SiH₃ torsion in bromodisilane: the A–E splitting

The SiH₃ group of bromodisilane (SMILES [SiH3][SiH2]Br) turns about its Si–Si bond. In cm⁻¹, on 2π-periodic functions,

H = −3.04 d²/dφ² + V, V = 426(1 − cos 3φ)/2 + 3(1 − cos 6φ)/2.

V was fitted to MP2/def2-TZVP energies along a relaxed scan, and F = 3.04 comes from the reduced moment of inertia; the rounded numbers define H.

H mixes the waves exp(imφ) only within a class of m modulo 3. Let E_A and E_E be the lowest levels for m ≡ 0 and m ≡ 1, and bound δ = E_E − E_A. All claims are about this model, not about experiment.

Bounds, including derived ones, are rounded outwards (lower ones down, upper ones up). Widths, ratios and the difference of two Ritz values come from the printed numbers.

With c = cos 3φ, V = 216 − 213c − 3c² ≥ 0. The positive function exp(bc) has local energy Hψ/ψ = V + 27.36(bc − b²(1 − c²)). At b = 1.87 that is 120.3248 − 161.8368c + 92.67518c², least at c = 0.873, so by Barta's inequality both levels are at least 49.67.

In plane waves the diagonal is 3.04m² + 214.5, and m is coupled to m ± 3 by −106.5 and to m ± 6 by −0.75. For E_E keep the 5 waves m = −5, −2, 1, 4, 7, whose diagonal entries are 290.5, 226.66, 217.54, 263.14, 363.46. The lowest eigenvector of this block is about (0.261, 0.569, 0.648, 0.409, 0.143), and gives E_E ≤ 56.18.

Since V ≥ 0 and E_E ≤ 56.2, on the omitted waves H − E_E is at least the diagonal matrix 3.04m² − 56.2, which is 138.36 at m = −8, 247.8 at m = 10, 311.64 at m = −11 and 457.56 at m = 13, and larger beyond. Eliminating them (a Schur complement) therefore takes at most Σₘ H_am H_mb/(3.04m² − 56.2) from the block, as a matrix in a and b. The corners lose 106.5²/138.36 + 0.75²/311.64 = 81.978 at m = −5 and 106.5²/247.8 + 0.75²/457.56 = 45.773 at m = 7; the off-diagonal entries beside them lose 0.577 and 0.322, and the diagonal loses 0.00407 at m = −2 and 0.00227 at m = 4. With 46.54 subtracted from its diagonal, the lowered block has the positive pivots 162.0, 109.3, 66.29, 43.12, 0.46. So E_E ≥ 46.54.

Keeping more waves of least |m| in each class gives (fewer than 3 do not bound δ, and are left out):

waves | E_A | E_E | δ | width/final δ | time
3 | [−168, 77] | ≤ 78.8 | no bound | – | 4 ms
5 | [49.49, 55.45] | [46.54, 56.18] | [−9, 7] | 120000 | 20 ms
7 | [52.75, 52.98] | [52.67, 53.07] | [−0.31, 0.32] | 4900 | 40 ms
9 | [52.8318, 52.8367] | [52.8304, 52.8404] | [−0.007, 0.009] | 120 | 100 ms
11 | [52.833015, 52.833077] | [52.83312, 52.83328] | [0.00004, 0.00027] | 1.8 | 90 ms
13 | [52.83302684, 52.83302729] | [52.8331560, 52.8331573] | [0.0001287, 0.0001305] | 0.014 | 100 ms
15 | [52.8330269083, 52.8330269104] | [52.8331562366, 52.8331562432] | [0.0001293262, 0.0001293349] | 6.7×10⁻⁵ | 100 ms

With 3 waves the omitted floor, 76 at |m| = 5, is not above the rounded upper bound 78.8, so E_E has no Schur bound. Barta's bound misses E_A by 3.2, or 25000 times δ, and the Schur bound overtakes it with 7 waves. The two levels' brackets separate with 11 waves. The difference of two Ritz values is no bound: with 9 waves it is 0.0037. For bromodisilane the splitting is 3.8771 to 3.8774 MHz, 4.25×10⁻⁵ of the free rotor's value 3.04 cm⁻¹.

Changing one thing at a time:

change | waves | E_A | δ | lower end/0.0001293262
SiD₃ (F = 1.62) | 21 | [38.950, 38.951] | [3.191×10⁻⁷, 3.192×10⁻⁷] | 0.00247
SiT₃ (F = 1.15) | 23 | [32.953, 32.954] | [5.093×10⁻⁹, 5.095×10⁻⁹] | 3.94×10⁻⁵
cos 6φ term dropped | 15 | [52.209, 52.210] | [0.000135187, 0.000135193] | 1.05
coefficient 426 lowered to 360 | 15 | [48.512, 48.513] | [0.0004046, 0.0004047] | 3.13
coefficient 426 raised to 490 | 17 | [56.716, 56.717] | [4.601×10⁻⁵, 4.602×10⁻⁵] | 0.356

Without the term in cos 6φ H is Mathieu's operator with q = 426/27.36 ≈ 15.5702. The deep-well formula 164.16·√(2/π)·q^(3/4)·exp(−4√q) gives 0.0001434, which is 1.06 times the certified 0.000135187.

Gaps and ratios use the printed bounds unless stated. Intermediate decimals and uncertified values are each rounded from full precision. The final splitting is the row with 15 waves.